Testing eleven moments of four fermion modes

The c are fermion operators, and n = c†c. Does any state have these means?
  (a) ⟨n₁⟩ = 0.68, ⟨n₂⟩ = 0.64, ⟨n₃⟩ = 0.5, ⟨n₁n₃⟩ = 0.18, ⟨n₁n₄⟩ = 0.18, ⟨n₂n₃⟩ = 0.32, ⟨c†₂c₃⟩ = 0.24, ⟨n₁c†₃c₄⟩ = 0.18, ⟨n₂c†₁c₃⟩ = −0.32, ⟨n₂c†₁c₄⟩ = 0, ⟨c†₁c†₂c₄c₃⟩ = 0
  (b) ⟨n₁⟩ = 0.9, ⟨n₂⟩ = 0.2, ⟨n₃⟩ = 0.2, ⟨n₁n₃⟩ = 0.1, ⟨n₁n₄⟩ = 0.4, ⟨n₂n₃⟩ = 0, ⟨c†₂c₃⟩ = −0.2, ⟨n₁c†₃c₄⟩ = −0.2, ⟨n₂c†₁c₃⟩ = 0, ⟨n₂c†₁c₄⟩ = 0, ⟨c†₁c†₂c₄c₃⟩ = −0.2
  (c) ⟨n₁⟩ = 0.8, ⟨n₂⟩ = 0.2, ⟨n₃⟩ = 0.6, ⟨n₁n₃⟩ = 0.4, ⟨n₁n₄⟩ = 0.2, ⟨n₂n₃⟩ = 0.1, ⟨c†₂c₃⟩ = −0.3, ⟨n₁c†₃c₄⟩ = 0.2, ⟨n₂c†₁c₃⟩ = 0.2, ⟨n₂c†₁c₄⟩ = 0.3, ⟨c†₁c†₂c₄c₃⟩ = 0.5
  (d) ⟨n₁⟩ = 0.45, ⟨n₂⟩ = 0.4, ⟨n₃⟩ = 0.65, ⟨n₁n₃⟩ = 0.05, ⟨n₁n₄⟩ = 0.2, ⟨n₂n₃⟩ = 0.05, ⟨c†₂c₃⟩ = 0.35, ⟨n₁c†₃c₄⟩ = −0.1, ⟨n₂c†₁c₃⟩ = −0.2, ⟨n₂c†₁c₄⟩ = 0, ⟨c†₁c†₂c₄c₃⟩ = 0.2

(a) For A = x₁·n₂ + x₂·c†₂c₃ + x₃·c†₃c₁ + x₄·c†₄c₁ with real x, every state has ⟨A†A⟩ = xᵀMx ≥ 0 (the G condition). Here Mᵢⱼ is the real part of ⟨Oᵢ†Oⱼ⟩, for the operators O in A. The given means are real, so the adjoint of each operator has the same mean:
  M₁₁ = ⟨n₂⟩; M₁₂ = ⟨c†₂c₃⟩; M₁₃ = ⟨n₂c†₁c₃⟩; M₁₄ = ⟨n₂c†₁c₄⟩
  M₂₂ = ⟨n₃⟩ − ⟨n₂n₃⟩; M₂₃ = 0; M₂₄ = −⟨c†₁c†₂c₄c₃⟩
  M₃₃ = ⟨n₁⟩ − ⟨n₁n₃⟩; M₃₄ = −⟨n₁c†₃c₄⟩
  M₄₄ = ⟨n₁⟩ − ⟨n₁n₄⟩
With the given numbers, M = [[0.64, 0.24, −0.32, 0], [0.24, 0.18, 0, 0], [−0.32, 0, 0.5, −0.18], [0, 0, −0.18, 0.5]]. No principal 2 × 2 minor is negative. Completing squares,
  50xᵀMx = (4x₁ + 3x₂)² + 16(x₁ − x₃)² + 9(x₃ − x₄)² + 16x₄².

No square has a negative coefficient, which proves nothing by itself. But the means are those of 4|1100⟩ + 3|1010⟩ + 3|1001⟩ + 4|0110⟩ (created in the order of the modes), of squared norm 50.

(b) With the given numbers, M = [[0.2, −0.2, 0, 0], [−0.2, 0.2, 0, 0.2], [0, 0, 0.8, 0.2], [0, 0.2, 0.2, 0.5]]. Completing squares,
  10xᵀMx = 2(x₁ − x₂)² + (1/2)(4x₃ + x₄)² + (1/18)(4x₂ + 9x₄)² − (8/9)x₂².

The squared forms are independent, so a negative coefficient makes xᵀMx negative for some x, and no state has these means. For example, A = n₂ + 2c†₂c₃ − c†₄c₁ demands ⟨n₁⟩ + ⟨n₂⟩ + 4⟨n₃⟩ + 4⟨c†₂c₃⟩ − ⟨n₁n₄⟩ − 4⟨n₂n₃⟩ − 2⟨n₂c†₁c₄⟩ + 4⟨c†₁c†₂c₄c₃⟩ ≥ 0, but 0.9 + 0.2 + 4·0.2 + 4·(−0.2) − 0.4 + 4·(−0.2) = −0.1.

(c) With the given numbers, M = [[0.2, −0.3, 0.2, 0.3], [−0.3, 0.5, 0, −0.5], [0.2, 0, 0.4, −0.2], [0.3, −0.5, −0.2, 0.6]]. Completing squares,
  10xᵀMx = (x₁ + 2x₃ − x₄)² + (x₁ − 3x₂ + 4x₄)² − (1/4)(4x₂ − 7x₄)² + (5/4)x₄².

No state has these means: A = n₂ − c†₃c₁ − c†₄c₁ demands 2⟨n₁⟩ + ⟨n₂⟩ − ⟨n₁n₃⟩ − ⟨n₁n₄⟩ − 2⟨n₁c†₃c₄⟩ − 2⟨n₂c†₁c₃⟩ − 2⟨n₂c†₁c₄⟩ ≥ 0, but 2·0.8 + 0.2 − 0.4 − 0.2 − 2·0.2 − 2·0.2 − 2·0.3 = −0.2.

(d) With the given numbers, M = [[0.4, 0.35, −0.2, 0], [0.35, 0.6, 0, −0.2], [−0.2, 0, 0.4, 0.1], [0, −0.2, 0.1, 0.25]]. Completing squares,
  20xᵀMx = (1/2)(−2x₁ + 4x₃ + x₄)² + (1/6)(6x₁ + 7x₂ + x₄)² + (1/138)(23x₂ − 31x₄)² − (121/46)x₄².

No state has these means: A = n₂ − c†₂c₃ + c†₃c₁ − c†₄c₁ demands 2⟨n₁⟩ + ⟨n₂⟩ + ⟨n₃⟩ − 2⟨c†₂c₃⟩ − ⟨n₁n₃⟩ − ⟨n₁n₄⟩ − ⟨n₂n₃⟩ + 2⟨n₁c†₃c₄⟩ + 2⟨n₂c†₁c₃⟩ − 2⟨n₂c†₁c₄⟩ − 2⟨c†₁c†₂c₄c₃⟩ ≥ 0, but 2·0.45 + 0.4 + 0.65 − 2·0.35 − 0.05 − 0.2 − 0.05 + 2·(−0.1) + 2·(−0.2) − 2·0.2 = −0.05.